Enclosing the natural occupation numbers of 1,2-azaborine

1,2-Azaborine, C₄H₆BN, is the planar ring NH–BH–CH–CH–CH–CH, numbered 1 to 6 in that order. The ring atoms lie on a circle in the yz plane, with z pointing from its centre to N1 and numbers increasing from +z towards +y, and outside bonds are radial. It has N1–B2 = 1.44, B2–C3 = 1.52, C3–C4 = 1.38, C4–C5 = 1.42, C5–C6 = 1.37, C6–N1 = 1.36, N–H = 1.01, B–H = 1.19 and C–H = 1.09 Å. Ĥ is the Coulomb Hamiltonian of 6 π electrons (36 more are frozen) in 6 orbitals: π₁² π₂² π₃² of Hartree–Fock (RHF) in cc-pVDZ, and the 3 virtual π combinations closest to the STO-3G space. Its rounded integrals define a finite-basis problem, not the continuum one. Energies are in mEh, with totals counted from E(RHF) = −234.153 Eh. The Fock levels are π₁ −533 (47% on N1), π₂ −390 (36% on C4), π₃ −299 (30% on C3), π₄ 212 (30% on C4), π₅ 279 (42% on B2) and π₆ 458. Percentages are uncertified weights of orbitals on atoms and, below, of vectors in excitations i → a of the RHF determinant (only the largest are listed).

ψ is the lowest of 175 ¹A′ states (in Cs), and n₁ ≥ … ≥ n₆ are the eigenvalues of its spin-summed one-electron density matrix. Given sharp floors L under its energy and β under the next level, bound them from the energies E and occupations of trial states φ: the normalized Møller–Plesset wavefunctions through a given order. Bounds are rounded outwards. Widths are taken from the printed bounds; other table entries, intermediate steps and diagnostics use unrounded values.

As an exception, sums of occupations come from their rounded bounds. The margin (±) from Weyl's inequality is rounded up.

The second ¹A′ level (57% π₃ → π₄), rounded down, is β = 216. A verified Cholesky factorization of Ĥ − β plus a rank-one term proves that only ψ lies below it (this step needs the whole matrix, and is not timed below). A converged Temple bound gives L ≈ −53.041. By Eckart, the angle between φ and ψ has sin²θ ≤ (E − L)/(β − L). Half of any orbital's occupation is a probability, sin²α, and no measurement separates two states by more than their angle, so α moves by at most θ. By min–max this holds for each n_k.

Order 2 lies 2.6718 above L, so θ ≤ arcsin √(2.6718/269.041) < 0.09983. Its n₄ = 0.0486 has α = 0.1565, so ψ's lies between 2 sin²(0.1565 − θ) and 2 sin²(0.1565 + θ), in [0.006, 0.129]. Its n₃ = 1.9542 has α = 1.4189, so ψ's lies between 2 sin²(1.4189 − θ) and 2 sin²(1.4189 + θ), in [1.875, 1.995]. Weyl's inequality with the trace distance gives only n₄ = 0.0486 ± 0.200, which does not even prove it positive. The last column divides by the uncertified true n₄ = 0.0750.
φ | dimension | ms to find φ | E − L | θ ≤ | true θ (uncertified) | n₃ of φ | of ψ | n₄ of φ | of ψ | width/n₄
RHF | 1 | <0.1 | 53.0 | 0.461 | 0.27 | 2 | [1.605, 2] | 0 | [0, 0.395] | 5.3
order 1 | 55 | 0.1 | 10.2 | 0.197 | 0.13 | 1.9755 | [1.817, 2] | 0.0260 | [0, 0.187] | 2.5
order 2 | 165 | 0.2 | 2.67 | 0.0999 | 0.068 | 1.9542 | [1.875, 1.995] | 0.0486 | [0.006, 0.129] | 1.6
order 3 | 175 | 0.2 | 0.747 | 0.0528 | 0.036 | 1.9419 | [1.901, 1.972] | 0.0614 | [0.030, 0.103] | 0.97
order 4 | 175 | 0.2 | 0.208 | 0.0279 | 0.019 | 1.9352 | [1.914, 1.954] | 0.0682 | [0.049, 0.090] | 0.55
order 6 | 175 | 0.4 | 0.0150 | 0.00748 | 0.0048 | 1.9299 | [1.924, 1.936] | 0.0734 | [0.067, 0.080] | 0.17
order 8 | 175 | 0.4 | 0.000987 | 0.00192 | 0.0012 | 1.9286 | [1.9271, 1.9301] | 0.0747 | [0.0732, 0.0762] | 0.040

With order 8's θ ≤ 0.00192:
occupation | φ's natural orbital | in φ | α | in ψ
n₁ | 86% π₁ | 1.9817 | 1.4750 | [1.9809, 1.9825]
n₂ | 81% π₂ | 1.9529 | 1.4167 | [1.9517, 1.9541]
n₃ | 86% π₃ | 1.9286 | 1.3807 | [1.9271, 1.9301]
n₄ | 81% π₄ | 0.0747 | 0.1945 | [0.0732, 0.0762]
n₅ | 56% π₅ | 0.0458 | 0.1519 | [0.0446, 0.0470]
n₆ | 66% π₆ | 0.0163 | 0.0904 | [0.0156, 0.0170]

The weak occupations, from n₄ on, add up to [0.1334, 0.1402], while 6 less the others gives [0.1333, 0.1403]. Between 0.02 and 1.98, a common rule for choosing active orbitals, lie n₂ to n₅, and provably no others. Lowering L by 0.1 would widen n₄ to [0.060, 0.091], by 1 to [0.035, 0.128] and by 10 to [0, 0.283].